Effective mass along ∇z from the ground state's density, in a tetragonal lattice with space group P42₁2

In the infinite continuum, H = −∇² + (∇²√ρ)/√ρ has ground state √ρ, where

ρ = 1 − 0.2 C₁ − 0.4 C₂ + 0.2 C₃
C₁ = cos z
C₂ = cos x sin z − cos y sin z
C₃ = sin 2x sin y + sin x sin 2y

The coordinates are the phases of the reciprocal basis vectors, in which ∇² = ∂x² + ∂y² + 1.5∂z². For small k along ∇z the lowest band is φ|k|². Bound φ = m/m*, which is also a mean-field condensate's superfluid fraction at this density.

Bounds are rounded outwards (lower ones down, upper ones up). Percentages come from the printed numbers.

For periodic u, the state √ρ exp(iκ(z + u)) has energy κ²J, where J = ⟨ρ|∇(z + u)|²⟩ is a mean over the cell. The best u is exact to order κ², so φ = min J/1.5. Subdividing the cell proves 0.17 ≤ ρ ≤ 1.83, so φ ≥ 0.17. By Cauchy–Schwarz, any conserved current also gives a lower bound. A uniform one gives φ ≥ 1/⟨1/ρ⟩ ≥ 0.84, and straight streamlines (Leggett) the mean of each line's harmonic mean, φ ≥ 0.88. At fixed z, ρ averages to 1 − 0.2 cos z, so the best u(z) gives the harmonic mean of that, φ ≤ 0.980.

Any u has a residual r = ∇·ρ∇(z + u), and correcting it would lower J by exactly ⟨r (−∇·ρ∇)⁻¹ r⟩. Replacing ρ there by its extremes puts the minimum between J − R/0.17 and J − R/1.83, where R = ⟨r (−∇²)⁻¹ r⟩. These nine waves are needed, with −∇²f = tf:

wave | t | mean square
f₁ = sin z | 1.5 | 1/2
f₂ = cos x cos z − cos y cos z | 2.5 | 1/2
f₃ = cos x − cos y | 1 | 1
f₄ = sin 2z | 6 | 1/2
f₅ = sin 2x sin y sin z + sin x sin 2y sin z | 6.5 | 1/4
f₆ = cos x cos 2z − cos y cos 2z | 7 | 1/2
f₇ = cos x cos y sin 2z | 8 | 1/8
f₈ = cos 2x sin 2z + cos 2y sin 2z | 10 | 1/2
f₉ = sin 3x sin y cos z − sin x sin 3y cos z | 11.5 | 1/4

∇z·∇C₁ = −1.5 f₁, ∇z·∇C₂ = 1.5 f₂ and ∇z·∇C₃ = 0. So u = 0 has r = 0.3 f₁ − 0.6 f₂ and R = 0.3²×(1/2)/1.5 + 0.6²×(1/2)/2.5 ≈ 0.1020, giving 0.600 ≤ φ ≤ 0.963, which gains nothing from below. Next vary u in f₁ and f₂.

−∇·(C₁∇f₁) = (3/2) f₄
−∇·(C₂∇f₁) = −(3/2) f₆
−∇·(C₃∇f₁) = (3/2) f₅
−∇·(C₁∇f₂) = (1/2) f₃ + 2 f₆
−∇·(C₂∇f₂) = (3/2) f₄ − 4 f₇ + (5/4) f₈
−∇·(C₃∇f₂) = (9/4) f₉

With coefficients c₁ and c₂, J = 1.5 − 0.3 c₁ + 0.6 c₂ + 0.75 c₁² + 1.25 c₂². Near its minimum, u = 0.2 f₁ − 0.24 f₂ has J ≈ 1.3980 and
r = −0.024 f₃ − 0.084 f₄ − 0.06 f₅ − 0.216 f₆ + 0.384 f₇ − 0.12 f₈ + 0.108 f₉.
Then R ≈ 0.00791 (its largest parts being 42% from f₆, 29% from f₇ and 9.1% from f₈), so 0.900 ≤ φ ≤ 0.930. The best u has the symmetry of ∇z·∇ρ, and all such waves up to a cutoff give:

symmetrized waves in u | J/1.5 ≤ | φ ≥ | φ ≤ | width/(1 − φ) | time
3 with t ≤ 2.5 | 0.932 | 0.902 | 0.929 | 36% | 76 ms
7 with t ≤ 6 | 0.932 | 0.904 | 0.929 | 33% | 1 ms
16 with t ≤ 10.5 | 0.9264 | 0.9217 | 0.9260 | 5.8% | 0.9 ms
37 with t ≤ 18.5 | 0.92550 | 0.92473 | 0.92543 | 0.94% | 9 ms
82 with t ≤ 32 | 0.92535 | 0.92519 | 0.92533 | 0.19% | 8 ms
181 with t ≤ 55.5 | 0.925307 | 0.925289 | 0.925305 | 0.021% | 12 ms
402 with t ≤ 95.5 | 0.9253018 | 0.9253004 | 0.9253017 | 0.0017% | 32 ms

So 1.0807285 ≤ m*/m ≤ 1.0807302. Second order in ρ − 1 gives 1 − 0.1020/1.5, which is provably too high, by about 9.0% of 1 − φ. Along ∇x, φ lies in [0.9722, 0.9723], so that direction is lighter.

Changing the modulation gives:

ρ | second order | certified φ
1 − 0.1 C₁ − 0.2 C₂ + 0.1 C₃ | 0.9830 | [0.9826, 0.9827]
1 − 0.4 C₂ + 0.2 C₃ | 0.9520 | [0.9477, 0.9478]
1 − 0.2 C₁ + 0.2 C₃ | 0.9800 | [0.9796, 0.9797]
1 − 0.2 C₁ − 0.4 C₂ | 0.9320 | [0.9256, 0.9257]